Rydberg blockade on a king's graph with vacancies (28 atoms), at detuning Δ = 4

28 atoms sit on a square grid of spacing 1 (dots are empty):
  1  2  3  .  4  5
  .  6  7  8  9 10
  . 11 12 13  .  .
 14 15 16 17  . 18
 19 20  . 21 22 23
 24 25 26 27  . 28
A radius of 1.6 blockades 65 pairs. No such pair may be doubly excited. In units of half the Rabi frequency, H = −Σ σˣᵢ − Δk on the allowed configurations, where k counts excited atoms and Δ = 4. Bound the lowest energy E₀.

Bounds, including those on Hψ/ψ, ⟨k⟩ and the cliques' levels, are rounded outwards (lower ones down, upper ones up). Widths come from the printed bounds.

Keeping the blockade only inside the cliques {1,2,6}, {3,7,8}, {4,5,9,10}, {11,14,15}, {12,13,16,17}, {18}, {19,20,24,25}, {21,26,27}, {22,23,28} enlarges the space, which can only lower the energy. Each clique is then a superatom whose drive grows as √size, with lowest level −(4 + √(16 + 4×4))/2 > −4.829, −(4 + √(16 + 4×3))/2 > −4.646 and −(4 + √(16 + 4×1))/2 > −4.237, so E₀ ≥ −3×4.829 − 5×4.646 − 4.237 = −41.954.

Off-diagonal elements are ≤ 0, so E₀ ≥ min Hψ/ψ for any ψ > 0 (Barta). The N(k) configurations with k excitations leave at most F(k) atoms free to be excited. Take ψ = 1.2ᵏ. Then Hψ/ψ (last column) is lowest for an excited set that leaves the most free:
k | N | such a set | its free atoms | F | −k/1.2 − 4k − 1.2F ≥
0 | 1 | {} | {1…28} | 28 | −33.6
1 | 28 | {1} | {3,4,5,7…28} | 25 | −34.84
2 | 313 | {18,28} | {1…17,19,20,21,24,25,26,27} | 24 | −38.47
3 | 1816 | {1,18,28} | {3,4,5,7…17,19,20,21,24,25,26,27} | 21 | −39.7
4 | 5947 | {1,3,18,28} | {4,5,9…17,19,20,21,24,25,26,27} | 18 | −40.94
5 | 11,239 | {1,3,18,27,28} | {4,5,9…17,19,20,24,25} | 15 | −42.17
6 | 12,144 | {1,3,4,18,27,28} | {11…17,19,20,24,25} | 11 | −42.2
7 | 7219 | {1,3,11,17,18,27,28} | {4,5,9,10,19,20,24,25} | 8 | −43.44
8 | 2163 | {1,3,4,11,13,18,21,28} | {19,20,24,25} | 4 | −43.47
9 | 254 | {1,3,4,11,13,18,19,21,28} | {} | 0 | −43.5
So this ψ gives E₀ ≥ −43.50. From above, ψ = 3.6ᵏ weights the rows by N×12.96ᵏ, mostly k = 6 (1.2%), k = 7 (9.1%), k = 8 (35.5%) and k = 9 (54.1%). The unrounded weights give ⟨k⟩ ≥ 8.422, so E₀ ≤ −(4 + 2/3.6)⟨k⟩ ≤ −38.36.

Now let ψ be any function of k. Barta gives E₀ ≥ −43.3 if every ratio r(k) = ψ(k+1)/ψ(k) has F(k)r(k) ≤ 43.3 − 4k − k/r(k−1). Rounding each down:
  r(0) = 43.3/28 → 1.546
  r(1) = (43.3 − 4 − 1/1.546)/25 → 1.546
  r(2) = (43.3 − 8 − 2/1.546)/24 → 1.416
  r(3) = (43.3 − 12 − 3/1.416)/21 → 1.389
  r(4) = (43.3 − 16 − 4/1.389)/18 → 1.356
  r(5) = (43.3 − 20 − 5/1.356)/15 → 1.307
  r(6) = (43.3 − 24 − 6/1.307)/11 → 1.337
  r(7) = (43.3 − 28 − 7/1.337)/8 → 1.258
  r(8) = (43.3 − 32 − 8/1.258)/4 → 1.235
and finally 43.3 − 36 − 9/1.235 ≈ 0.013 ≥ 0. This is a tridiagonal eigenproblem with squared off-diagonals (k+1)F(k) = 28, 50, 72, 84, 90, 90, 77, 64, 36. Rayleigh's upper bound replaces F(k) by its mean (k+1)N(k+1)/N(k), giving 28, 2²×313/28 ≈ 44.7, 3²×1816/313 ≈ 52.2, 4²×5947/1816 ≈ 52.4, 5²×11239/5947 ≈ 47.2, 6²×12144/11239 ≈ 38.9, 7²×7219/12144 ≈ 29.1, 8²×2163/7219 ≈ 19.2, 9²×254/2163 ≈ 9.51.

Barta's and Rayleigh's bounds, each optimized separately, with parameters counted after symmetry and widths relative to the 3.9023 that driving provably gains below −36:
  ψ(k), from the two tridiagonal eigenvalues (9 parameters): [−43.2960, −38.3900], 126%
  a factor per excited atom (26 parameters, 0.5 s): [−41.4752, −39.7566], 44%
  × a function of k (34 parameters, 0.7 s): [−41.4047, −39.7576], 42%
  × a factor per free atom (56 parameters, 9 s): [−40.2298, −39.8828], 8.9%
  eigenvector (all 41,124 configurations, 0.3 s): [−39.9024, −39.9023]

Eigenvectors also give E₀ ≥ −37.8626 at Δ = 3.75 and −41.9614 at 4.25. By concavity in Δ, the ground state's ⟨k⟩ lies between 4(39.9023 − 37.8626) = 8.1588 and 4(41.9614 − 39.9023) = 8.2364. So a measurement finds one of the 254 maximum independent sets with probability ≥ ⟨k⟩ − 8 ≥ 0.1588 (numerically 0.43).